Particular solutions in a convex pentagon

The vertices are A(0, 0), B(5, 0), C(5, 3), D(1, 3) and E(0, 2), anticlockwise. Enclose the lowest eigenvalues of the continuum −∇² with hard walls.

Bounds are rounded outwards (lower ones down, upper ones up), and the relative error ε is rounded up.

In polar coordinates about a corner, with θ = 0 on the next side and continuous across the polygon, write [ν] = J_ν(1.23r) sin νθ. If ν is a multiple of 180°/angle, this vanishes on both adjacent sides. The sum u of the terms below solves −∇²u = 1.23²u exactly, and is fitted to be small on the walls. Every fit starts from an accurate finite-element estimate of the level.

corner | angle | terms | r, θ at (2.5, 1.5) | value there
A | 90° | −2.17[2] − 0.51[4] | 2.915, 31.0° | −0.94785
B | 90° | −3.29[2] + 2.68[4] | 2.915, 59.0° | −1.78170
C | 90° | 6.34[2] + 2.84[4] | 2.915, 31.0° | 3.01330
D | 135° | 1.33[4/3] + 1.98[8/3] + 1.38[4] | 2.121, 90.0° | 0.06690
E | 135° | 1.17[4/3] − 0.42[8/3] − 0.95[4] | 2.550, 78.7° | 0.65081

side | u at its midpoint, corner by corner | proved bound on its size along the side
AB | 0.336 − 0.484 + 0.124 = −0.024 | 0.028
BC | 0.224 + 0.012 − 0.233 = 0.003 | 0.024
CD | 0.061 − 0.077 + 0.038 = 0.022 | 0.026
DE | −0.351 + 0.081 + 0.288 = 0.018 | 0.021
EA | −0.2419 − 0.6618 + 0.9143 = 0.0106 | 0.017

On the disc of radius 1.5 about (2.5, 1.5), the angular mean of u is 1.0015 J₀(1.23r), whose square integrates to 1.0015²π×1.5²(J₀² + J₁²), with J₀ = 0.3138 and J₁ = 0.5819 at the rim. So ‖u‖ ≥ 1.76. Then ε = (wall maximum)√area/‖u‖ ≤ 0.028√14.5/1.76 ≤ 0.061, and Moler–Payne puts a level between 1.23²/(1 ± ε), in [1.42, 1.62]. It is λ₁, since finite elements prove λ₂ ≥ 2.73. Longer sums, with the wavenumber refitted, give:

terms | relative error ε | lower | upper | time
16 | 0.0031 | 1.5089 | 1.5184 | 0.1 s
24 | 0.00012 | 1.51345 | 1.51383 | 0.2 s
32 | 3.5×10⁻⁶ | 1.513635 | 1.513646 | 0.2 s
40 | 2.9×10⁻⁷ | 1.51363994 | 1.51364083 | 0.3 s

With one corner left out and all 32 terms placed at the others, ε is 0.014 without D (ν = 4/3), 0.011 without E (ν = 4/3), 0.00044 without B (ν = 2), 9.8×10⁻⁶ without C (ν = 2) and 3.3×10⁻⁶ without A (ν = 2).

Higher levels are enclosed in the same way, and numbered by finite-element bounds on their neighbours.

level | the one before ≤ | the next ≥ | ε, 40 terms | enclosure
2 | 1.52 | 4.66 | 8.1×10⁻⁷ | 2.7510067 to 2.7510113
3 | 2.76 | 4.82 | 8.7×10⁻⁷ | 4.7203973 to 4.7204056
4 | 4.73 | 6.06 | 1.5×10⁻⁶ | 4.882408 to 4.882424